A two-dimensional exciton near a dielectric interface

At the distance d = 1 begins a medium with 9 times the permittivity, so v = 1/r − 0.8/√(r² + 4). In excitonic units the relative motion in the continuum plane has H = −½∇² + V, with V = −v. Enclose E, the lowest level with angular momentum m = 1.

Bounds are rounded outwards (lower ones down, upper ones up), and coefficients so as to raise the parabola. Gaps and percentages come from the printed numbers.

On radial functions, with measure r dr, H = −½(d²/dr² + (1/r)d/dr) + 0.5/r² + V. Near 0, v ≈ 1/r − 0.4, and far out v ≈ 0.2/r + 1.6/r³. Since V ≥ −1/r, the Coulomb level with no nodes, n = 3/2, gives E ≥ −1²/(2·1.5²) = −2/9. V is concave in r², so it lies below the parabola −0.01636 + 0.00001554r² that touches at r = 19. Its frequency is ω = √0.00003108, so E ≤ −0.01636 + 2ω ≤ −0.00521.

The positive function ψ = r (r + 1.7)^(−1.224) exp(−0.14r) has
  Hψ/ψ = V − 0.0098 + 1.29/r − 1.25136/(r + 1.7) − 1.361088/(r + 1.7)².
Interval arithmetic shows that this exceeds −0.0206 everywhere, so by Barta's theorem E does too.
Some values, each from the unrounded v:
r | r·v | V | parabola | Hψ/ψ
0.2 | 0.920 | −4.60 | −0.0164 | 0.803
0.7 | 0.736 | −1.05 | −0.0164 | 0.0243
2 | 0.434 | −0.217 | −0.0163 | −0.0196
4 | 0.284 | −0.0711 | −0.0161 | −0.0198
5 | 0.257 | −0.0514 | −0.0160 | −0.0203
7 | 0.231 | −0.0330 | −0.0156 | −0.0203
10 | 0.216 | −0.0216 | −0.0148 | −0.0193
20 | 0.204 | −0.0102 | −0.0101 | −0.0161
40 | 0.201 | −0.00502 | 0.00850 | −0.0134

Temple's E ≥ ⟨H⟩ − variance/(ρ − ⟨H⟩) needs a floor ρ under all but one level of m = 1. Counting nodes in a staircase below V gives ρ = −0.0049. The trial φ = r (1 − (167/300)r)exp(−0.11r) has Hφ = r (5963/15000 + (20207/6000000)r)exp(−0.11r) + (V + 1/r)φ, so ⟨H⟩ ≈ 0.00234 − 0.00866 = −0.00632, the first term being kinetic, with variance 2.26e-5. Subtracting 2.26e-5/0.00142 gives E ≥ −0.023.

Lehmann's and Ritz's bounds from r (1 + (α − 2/3)r)exp(−αr), with a geometric sequence of α chosen afresh in each row. The moments (uncertified) are Ritz's, and the variance is that of the mixture with the highest Temple bound. Gaps are relative to the binding at the best upper bound.
functions | first α | ratio | ⟨r⟩ | ⟨v⟩ | variance | lower | upper | gap/binding | seconds, given the α
1 | 0.11 | – | 28.0 | 0.00866 | 2.3e-5 | −0.023 | −0.006 | 0.90 | 0.005
2 | 0.46 | 1.5 | 6.07 | 0.0799 | 7.5e-5 | −0.0238 | −0.0180 | 0.31 | 0.008
3 | 0.39 | 1.5 | 6.62 | 0.0740 | 1.0e-5 | −0.01948 | −0.01874 | 0.039 | 0.008
5 | 0.3 | 1.3 | 7.21 | 0.0702 | 5.0e-7 | −0.019000 | −0.018966 | 0.0018 | 0.01
8 | 0.2 | 1.3 | 7.24 | 0.0700 | 4.5e-8 | −0.0189736 | −0.0189705 | 1.6e-4 | 0.02
12 | 0.2 | 1.3 | 7.24 | 0.0700 | 4.5e-10 | −0.0189705971 | −0.0189705906 | 3.4e-7 | 0.02

So −0.0189705971 ≤ E ≤ −0.0189705906. Half of the variance comes from r < 5.0 with one function, and from r < 32 with 12. Relative to the binding energy, the earlier lower bounds fall short of the best upper one by 1070% (Coulomb) and 8.6% (Barta).

Varying d:
d | parabola | lower | upper
0.35 | −0.00502 | −0.009512 | −0.009510
0.7 | −0.00509 | −0.012263 | −0.012262
1 | −0.00521 | −0.018971 | −0.018970
1.4 | −0.00546 | −0.036047 | −0.036046
2.8 | −0.0136 | −0.098298 | −0.098297